Branching on symmetry in a 2-RDM bound: 8 electrons in 7 orbitals of carbonyl ylide with its C3–H7 bond stretched to 2.00 Å

Carbonyl ylide (C₂H₄O, SMILES C=[O+][CH2-], with its heavy atoms numbered from the left), with its C3–H7 bond stretched from 1.07 to 2.00 Å. Bond lengths in Å: C1–O, O–C3 1.29. We keep 8 electrons in 7 localized RHF/6-31G orbitals, and freeze the other 16. Filled in the mean field: 1 = σ(O–C3), 2 = σ(C3–H7), 3 = π(C1–O–C3), 4 = p(C1) − p(C3). Empty: 5 = π*(C1–O–C3), 6 = σ*(C3–H7), 7 = σ*(O–C3).

H = Σ h_pq E_pq + ½ Σ (pq|rs)(E_pq E_rs − δ_qr E_ps), where E_pq = a_p†a_q + b_p†b_q, and a and b annihilate up and down electrons. Our bounds are for this finite model, defined by these rounded integrals, with h_pq = h_qp, (pq|rs) = (qp|rs) = (rs|pq) and all others zero. Repulsion integrals under 12 were replaced by their mean field. All energies are in millihartree.
h11 = −4649, h22 = −2576, h33 = −3589, h44 = −2559, h55 = −2823, h66 = −2490, h77 = −3099, h12 = −69, h16 = 53, h17 = −202, h26 = −554, h27 = 96, h34 = 208, h35 = 438, h45 = 327, h67 = 115
(11|11) = 883, (11|22) = 323, (11|33) = 611, (11|44) = 377, (11|55) = 490, (11|66) = 365, (11|77) = 728, (22|22) = 473, (22|33) = 256, (22|44) = 268, (22|55) = 272, (22|66) = 481, (22|77) = 357, (33|33) = 597, (33|44) = 355, (33|55) = 470, (33|66) = 281, (33|77) = 523, (44|44) = 385, (44|55) = 387, (44|66) = 284, (44|77) = 382, (55|55) = 446, (55|66) = 296, (55|77) = 464, (66|66) = 522, (66|77) = 400, (77|77) = 687
(13|13) = 63, (14|14) = 13, (15|15) = 22, (16|16) = 14, (17|17) = 171, (24|24) = 14, (26|26) = 169, (27|27) = 18, (34|34) = 54, (35|35) = 119, (37|37) = 23, (45|45) = 139, (46|46) = 13, (47|47) = 16, (56|56) = 12, (57|57) = 26, (67|67) = 27
(11|16) = −31, (11|17) = 115, (11|26) = 121, (11|27) = −33, (11|34) = −56, (11|35) = −138, (11|45) = −73, (11|67) = −45, (22|16) = 21, (22|17) = −48, (22|34) = −59, (22|45) = −96, (33|16) = −24, (33|17) = 116, (33|26) = 77, (33|27) = −22, (33|35) = −151, (33|67) = −30, (44|17) = −22, (44|26) = 85, (44|35) = 25, (55|16) = −13, (55|17) = 41, (55|26) = 90, (55|35) = −52, (55|67) = −14, (66|16) = 21, (66|17) = −53, (66|34) = −64, (66|45) = −105, (77|16) = −19, (77|17) = 30, (77|26) = 141, (77|27) = −16, (77|34) = −70, (77|35) = −81, (77|45) = −108, (77|67) = −23
(12|17) = −14, (12|26) = 14, (13|14) = −19, (13|15) = −22, (13|37) = 17, (13|47) = 14, (13|57) = −34, (14|47) = −13, (14|57) = 14, (15|37) = −21, (16|17) = −23, (16|35) = 15, (17|26) = −33, (17|34) = 34, (17|35) = −99, (17|45) = 53, (17|67) = −19, (24|25) = −12, (24|46) = 13, (26|34) = −29, (26|45) = −48, (27|35) = 12, (27|67) = 21, (34|45) = 84, (35|67) = 18, (46|56) = −12, (47|57) = −15

We want a narrow window on the energy E of the lowest singlet. Does symmetry help more than further positivity conditions? The variational 2-RDM (two-electron reduced density matrix) lower bound, or bootstrap, is a semidefinite program. Its unknowns are the one- and two-body moments (expectation values), and it minimizes ⟨H⟩ under conditions that the true state meets. The moments that it finds, the minimizer, need not be those of any state. They can be taken real, and averaged over spin rotations and the changes of orbitals' signs that leave H unchanged. We start with the sum rules ⟨N⟩ = 8, ⟨E_pq N⟩ = 8⟨E_pq⟩ and ⟨S²⟩ = 0, and with ⟨O†O⟩ ≥ 0 for every O that removes two electrons (the P condition), adds two (Q) or moves one (G). Our plan from the start is to branch on a symmetry. In the first step we compare that with some cheap conditions, and then we set a target for the gap. At each later step we try further conditions, going on to larger ones, up to a limit, if none gains much. We shortlist them by their results, and from that list keep the cheapest that meets the target, or else the cheapest that gains at least three quarters as much as the best.

For orbital 1, say, α1 = a1†a1, β1 = b1†b1, α1′ = 1 − α1, n1 = E11, m1 = 2 − n1, S1 is its spin, and z1, s1 and d1 project on zero, single and double occupation. A configuration lists the number of electrons in each orbital. The upper bound comes from a trial state, here the lowest singlet eigenvector, at −16077.079. Its main configurations, with their weights rounded down, are 2222000 81.2%, 2220200 8.9%, 2022020 6.5%, 2020220 0.80%, 2202200 0.53%, 1212101 0.50%. Numbers are computed in floating point unless they are called proved. Proved bounds are rounded outwards. Unproved energies and gains can be off by 1 in their last digit, as we round them so that they add up. Working uses the printed numbers, an expectation value given without working uses the unrounded moments, and a 0 may be a small number rounded.

Step 1. P, Q and G give −16086.273, which leaves a gap of 9.194. We show a few of the moments, rounded, in units of 10⁻⁴. We mostly pick ones that differ a lot from the trial state's, or that a test below depends on.
moment | meaning | trial state | minimizer
m2n6 | holes in σ(C3–H7) times electrons in σ*(C3–H7) | 3051 | 3234
m3n6 | holes in π(C1–O–C3) times electrons in σ*(C3–H7) | 35 | 300
m4n6 | holes in orbital 4 times electrons in σ*(C3–H7) | 378 | 795
n5n6 | electrons in π*(C1–O–C3) times electrons in σ*(C3–H7) | 411 | 978
S4·S6 | spin correlation of orbital 4 and σ*(C3–H7) | −1 | −62
E51E73 | electrons from σ(O–C3) to π*(C1–O–C3) and from π(C1–O–C3) to σ*(O–C3) | −307 | 15
E62E54 | electrons from σ(C3–H7) to σ*(C3–H7) and from orbital 4 to π*(C1–O–C3) | 1094 | 1781
Against the trial state, the minimizer changes the terms of H that move no electrons by +14.06. Among the others, it saves most on moving two electrons from σ(C3–H7) and orbital 4 to π*(C1–O–C3) and σ*(C3–H7) (−6.60), then two electrons from σ(O–C3) and π(C1–O–C3) to π*(C1–O–C3) and σ*(O–C3) (−3.42), then an electron from π(C1–O–C3) to π*(C1–O–C3) (−3.42).
With K = n5 + n6 + n7 electrons excited, ⟨K(K − 1)⟩/⟨K⟩ would be 1 for double excitations alone. It is 1.22 in the trial state and 1.51 in the minimizer, whose excitations come in larger bunches.

To find the numbered tests, we scan thousands of simple inequalities at the minimizer, and pick a few that it breaks, favouring short ones with a large estimated gain.

(1) An odd number of electrons in σ(C3–H7), orbital 4 and σ*(C3–H7) leaves a net spin. With Y = m2 + m4 − n6 − 1 and T = S2 + S4 + S6, Y + 2Tz is odd, so its square is at least 1, and averaging over rotations gives 3Y² + 4T² ≥ 3.
⟨Y²⟩ = ⟨1 − m2 − m4 + 3 n6 + 2 z2 + 2 z4 + 2 d6 + 2 m2m4 − 2 m2n6 − 2 m4n6⟩ = 10000 − 1643 − 2212 + 3(1799) + 2(788) + 2(977) + 2(807) + 2(494) − 2(3234) − 2(795) = 9616
⟨T²⟩ = ⟨¾ s2 + ¾ s4 + ¾ s6 + 2 S2·S4 + 2 S2·S6 + 2 S4·S6⟩ = ¾(67) + ¾(257) + ¾(184) + 2(−5) + 2(−38) + 2(−62) = 171
⟨3Y² + 4T² − 3⟩ = 3(9616) + 4(171) − 30000 = −468, which is impossible. The trial state gives 104. Mixing in 468/572 ≈ 82% of the trial state would repair it, so alone it can close at most that much of the gap.

Erdahl's T2 condition is ⟨O†O + OO†⟩ ≥ 0 for any sum O of products of a creator followed by two annihilators. The three-body terms cancel. T2′ extends T2 by letting each of its two squares add its own single annihilators, on any of the same orbitals, to O. Braces limit O to some orbitals. Three sets in braces give the orbitals for each of O's three factors. Doublet or quartet limits O to that spin.
A condition's cost is its number of Lagrange multipliers: one for an equation or inequality, and r(r + 1)/2 for each spin block with r rows, which makes 3724 for P, Q and G. Its least eigenvalue is that of its matrix at the current minimizer, in the moments' units, with a row for each distinct product of operators. Its gain is the rise in the bound when we add it and solve again.
To search for good orbitals for a type of condition, we estimate the gains of many choices, solve with up to three of the most promising, and list the best. Other candidates may just take the orbitals of a numbered test. In all we solve with 12 conditions, and list 5.
condition | cost | least eigenvalue | gain
(1) alone | 1 | – | 0.209
T2′ on {2,4}†{2,4}{2,6} | 231 | −101 | 0.382
T2 on {2,4,5}†{2,6}{4,6} | 276 | −104 | 0.518
quartet T2 on {2,4,5,6} | 300 | −134 | 0.947
T2 on {3,4,5} | 423 | −50 | 0.468

Now consider symmetry. Every term of H changes the number of electrons in {3,4,5} by an even amount, so an eigenstate can be taken to have a definite parity there, which is that of the number of singly occupied orbitals.
{3,4,5} is even in the trial state, which requires four inequalities. The minimizer does worst on s3 − s4 + s5 ≥ 0, with ⟨s3 − s4 + s5⟩ = 105 − 257 + 222 = 70, which passes this test.

We can ask that a few orbitals have a positive reduced density matrix, with only the electron numbers and spins that the other orbitals can complete. Its higher moments are new unknowns, shared with any other condition on those orbitals.
We can add the density matrix of such a set with both parities, or branch: solve once with only its even states and once with only its odd ones, and take the lower of the two bounds.
orbitals | both parities | even | odd | gain
{3,4,5} | −16085.208 | −16085.070 | −15984.517 | 1.203
As planned, we branch on {3,4,5}, which gains more than the best of the conditions above, though we put a low cap on their cost. The density matrix with both parities already gives 1.065 of that gain. Adding all of T1 instead, as defined below, would gain 4.933 at a cost of 6958. The odd branch is already above the trial state, so only the even one needs more work, and its gap is 7.991. We set a target of 1. From now on, a density matrix keeps only the states that can occur in that branch.

Step 2.
moment | meaning | trial state | minimizer
d7 | σ*(O–C3) doubly occupied | 36 | 63
m2n5 | holes in σ(C3–H7) times electrons in π*(C1–O–C3) | 412 | 1372
n5n6 | electrons in π*(C1–O–C3) times electrons in σ*(C3–H7) | 411 | 1400
S1·S5 | spin correlation of σ(O–C3) and π*(C1–O–C3) | 13 | 35
E62E54 | electrons from σ(C3–H7) to σ*(C3–H7) and from orbital 4 to π*(C1–O–C3) | 1094 | 1787
⟨K(K − 1)⟩/⟨K⟩ is 1.77, against 1.22 in the trial state.

(2) The spin of π*(C1–O–C3) can couple to σ(O–C3) only while that holds one electron, and S1·S5 is −¾ in a singlet and ¼ in a triplet. So S1·S5 ≤ ¼ s1.
⟨¼ s1 − S1·S5⟩ = ¼(95) − 35 = −11.25, which is impossible. The trial state gives 10.8. So alone it can close at most 11.25/22.05 ≈ 51% of the gap.

(3) The spin of σ*(O–C3) can't pair fully with σ(O–C3) and π*(C1–O–C3) at once. They have spin j ≤ 1, and its product with a spin ½ is at least −(j + 1)/2. So S7·(S1 + S5) ≥ −s7.
⟨s7 + S1·S7 + S5·S7⟩ = 80 + (−59) + (−40) = −19, which is impossible. The trial state gives 15.4. So alone it can close at most 19/34.4 ≈ 55% of the gap.

T1 is like T2, but for products of three annihilators. A triangle inequality says that the probabilities of an occupation pattern on three spin orbitals and of its opposite have a nonnegative sum.
We solve with 19 conditions, and list 11.
condition | cost | least eigenvalue | gain
(2) alone | 1 | – | 0.072
(3) alone | 1 | – | 0.088
quartet T2 on {2,4,5,6} | 300 | −136 | 1.014
doublet T1 on {2,4}{5,6}{2,3,4,5,6} | 300 | −112 | 0.604
quartet T1 | 630 | −29 | 0.973
all triangle inequalities | 728 | −24 | 0.189
T1 on {4,6}{2,4,7}{2,3,5,6} | 808 | −118 | 1.019
quartet T2 on {1,2,4,6}†{1,4,5,6}{2,4,5,6} | 820 | −132 | 1.126
T1 on {2,3,4,5,6} | 875 | −144 | 1.216
quartet T2 on {1,2,4,6,7} | 1275 | −91 | 1.860
T1 on {1,2,4,7}{1,5,6,7}{1,2,4,5,6} | 2421 | −114 | 1.974
We keep quartet T2 on {1,2,4,6,7}, and the gap falls to 6.131.

Step 3.
moment | meaning | trial state | minimizer
d7 | σ*(O–C3) doubly occupied | 36 | 51
m2m3 | holes in σ(C3–H7) times holes in π(C1–O–C3) | 37 | 305
m3n6 | holes in π(C1–O–C3) times electrons in σ*(C3–H7) | 35 | 294
E31E75 | electrons from σ(O–C3) to π(C1–O–C3) and from π*(C1–O–C3) to σ*(O–C3) | 135 | 193
E62E54 | electrons from σ(C3–H7) to σ*(C3–H7) and from orbital 4 to π*(C1–O–C3) | 1094 | 1661

(4) This tests the amplitude for moving two electrons from σ(O–C3) and π*(C1–O–C3) to π(C1–O–C3) and σ*(O–C3) with the T2 operators u = b7†a1a7, v = b1†a1a2 and w = b5†a3a7, writing (u,v) for ⟨u†v + vu†⟩.
(u,u) = ⟨α1α7β7′ + α1′α7′β7⟩ = ⟨½ n7 − d7 + ⅔ S1·S7⟩ = ½(198) − 51 + ⅔(−63) = 6
(v,v) = ⟨α1β1′α2 + α1′β1α2′⟩ = ⟨½ m1 − z1 + ⅔ S1·S2⟩ = ½(192) − 48 + ⅔(−1) ≈ 47
(w,w) = ⟨α3β5′α7 + α3′β5α7′⟩ = ⟨½ n7 + ¼ m3n5 − ¼ m3n7 − ¼ n5n7 + ⅓ S3·S5 + ⅓ S3·S7 + ⅓ S5·S7⟩ = ½(198) + ¼(443) − ¼(148) − ¼(180) + ⅓(−37) + ⅓(26) + ⅓(−39) ≈ 111
(u,v) = ⟨−a2†b7†b1a7⟩ = ⟨−⅙ E21n7 − ⅓ E71E27⟩ = −⅙(27) − ⅓(−48) = 11.5
(u,w) = ⟨−a3†b7†b5a1⟩ = ⟨−⅓ E31E75 − ⅙ E71E35⟩ = −⅓(193) − ⅙(−194) = −32
(v,w) = 0
For O = 4u − v + w, (O,O) = 16(6) + 47 + 111 − 8(11.5) + 8(−32) − 2(0) = −94, which is impossible. The trial state gives 49. So alone it can close at most 94/143 ≈ 66% of the gap.

A density matrix has a row for each allowed state. Higher moments are chosen to make the least eigenvalue as large as possible, even where kept conditions share them.
We solve with 21 conditions, and list 10.
condition | cost | least eigenvalue | gain
(4) alone | 1 | – | 0.143
all triangle inequalities | 728 | −8.1 | 0.121
doublet T1 on {1,4,7}{3,4,7}{5,6,7} | 741 | −20 | 0.434
density matrix of {2,4,5,6} | 861 | −2.1 | 0.887
quartet T2 on {1,2,3,5,7} | 1275 | −26 | 0.735
T1 on {1,2,4,7}{1,5,6,7}{1,2,4,5,6} | 2421 | −49 | 0.561
T1 on {1,2,7}{5,6,7}{2,3,4,6,7} | 2431 | −39 | 1.199
T1 on {1,2,3,5,6,7} | 2695 | −28 | 1.069
quartet T2 on {1,2,3,4,5,6} | 4095 | −77 | 1.392
T2 on {2,3,4,5,6}†{2,4}{1,2,3,5,6} | 5595 | −55 | 0.736
We keep T1 on {1,2,7}{5,6,7}{2,3,4,6,7}, and the gap falls to 4.932.

Step 4.
moment | meaning | trial state | minimizer
m2m3 | holes in σ(C3–H7) times holes in π(C1–O–C3) | 37 | 167
m3n6 | holes in π(C1–O–C3) times electrons in σ*(C3–H7) | 35 | 177
n6n7 | electrons in σ*(C3–H7) times electrons in σ*(O–C3) | 32 | 112
E51E73 | electrons from σ(O–C3) to π*(C1–O–C3) and from π(C1–O–C3) to σ*(O–C3) | −307 | −123
E62E54 | electrons from σ(C3–H7) to σ*(C3–H7) and from orbital 4 to π*(C1–O–C3) | 1094 | 1582
Against the trial state, the minimizer changes the terms of H that move no electrons by +7.34. Among the others, it saves most on moving two electrons from σ(C3–H7) and orbital 4 to π*(C1–O–C3) and σ*(C3–H7) (−4.68), then two electrons from σ(O–C3) and π(C1–O–C3) to π*(C1–O–C3) and σ*(O–C3) (−1.77).

We solve with 12 conditions, and list 9.
condition | cost | least eigenvalue | gain
density matrix of {2,4,5,6} | 861 | −1.4 | 0.584
T1 on {1,2,3,4,5,7} | 2695 | −20 | 0.318
quartet T2 on {1,2,3,4,5,6} | 4095 | −45 | 0.760
T1 on {2,6,7}{1,2,3,4,5,7}{1,3,4,5,6,7} | 4774 | −28 | 0.626
all of T1 | 6958 | −38 | 1.009
quartet T2 on {1,2,3,5,6,7}†{1,3,4,5,6,7}{2,3,4,5,6,7} | 8001 | −47 | 0.974
T2′ on {1,3,4,5,7} | 10455 | −31 | 0.486
T2′ on {3,4,5,6,7}†{3,4,5}{1,2,3,4,5,6} | 13005 | −61 | 1.224
T2′ on {1,3,5,6,7}†{3,4,5,7}{1,2,3,4,5,6} | 26040 | −59 | 2.002
We keep T2′ on {1,3,5,6,7}†{3,4,5,7}{1,2,3,4,5,6}, and the gap falls to 2.930.

Step 5.
moment | meaning | trial state | minimizer
m2m3 | holes in σ(C3–H7) times holes in π(C1–O–C3) | 37 | 146
m2m4 | holes in σ(C3–H7) times holes in orbital 4 | 374 | 220
m3n6 | holes in π(C1–O–C3) times electrons in σ*(C3–H7) | 35 | 151
E51E73 | electrons from σ(O–C3) to π*(C1–O–C3) and from π(C1–O–C3) to σ*(O–C3) | −307 | −257
E62E54 | electrons from σ(C3–H7) to σ*(C3–H7) and from orbital 4 to π*(C1–O–C3) | 1094 | 1358

condition | cost | least eigenvalue | gain
all of T1 | 6958 | −24 | 0.466
quartet T2 | 10878 | −31 | 0.578
T2′ on {3,4,5,6,7}†{3,4,5}{1,2,3,4,5,6} | 13005 | −21 | 0.274
We keep all of T1, and the gap falls to 2.464.

Step 6.
moment | meaning | trial state | minimizer
m2m4 | holes in σ(C3–H7) times holes in orbital 4 | 374 | 225
m3n6 | holes in π(C1–O–C3) times electrons in σ*(C3–H7) | 35 | 117
m4n6 | holes in orbital 4 times electrons in σ*(C3–H7) | 378 | 257
E62E43 | electrons from σ(C3–H7) to σ*(C3–H7) and from π(C1–O–C3) to orbital 4 | 95 | 226
E62E54 | electrons from σ(C3–H7) to σ*(C3–H7) and from orbital 4 to π*(C1–O–C3) | 1094 | 1297

condition | cost | least eigenvalue | gain
quartet T2 | 10878 | −29 | 0.324
We keep quartet T2, and the gap falls to 2.140.

We stop here, at our limit of six steps.

The bound falls short of the target. Without branching, the same additions and the density matrix of {3,4,5} with both parities would leave 2.205. For comparison, the even branch would leave 3.951 with all of T1 at a cost of 6958, or 0.588 with all of T2′ at a cost of 74781.

For the conditions that we kept, the Lagrange multipliers write H as a constant plus terms with nonnegative expectation values (a sum-of-squares certificate, too long to print). Rounding them and the trial state, checking in exact arithmetic and rounding the result outwards proves that the odd branch is at least −15984.517, and that −16079.220 ≤ E ≤ −16077.078.
Evaluating the certificate in the trial state shows where the remaining gap is, rounded so as to add up: 0.019 in P, 0.099 in Q, 0.832 in G, 0.036 in the density matrix of {3,4,5}, 0.544 in T2′ on {1,3,5,6,7}†{3,4,5,7}{1,2,3,4,5,6}, 0.203 in all of T1 and 0.407 in quartet T2. The other conditions have under 0.001 each.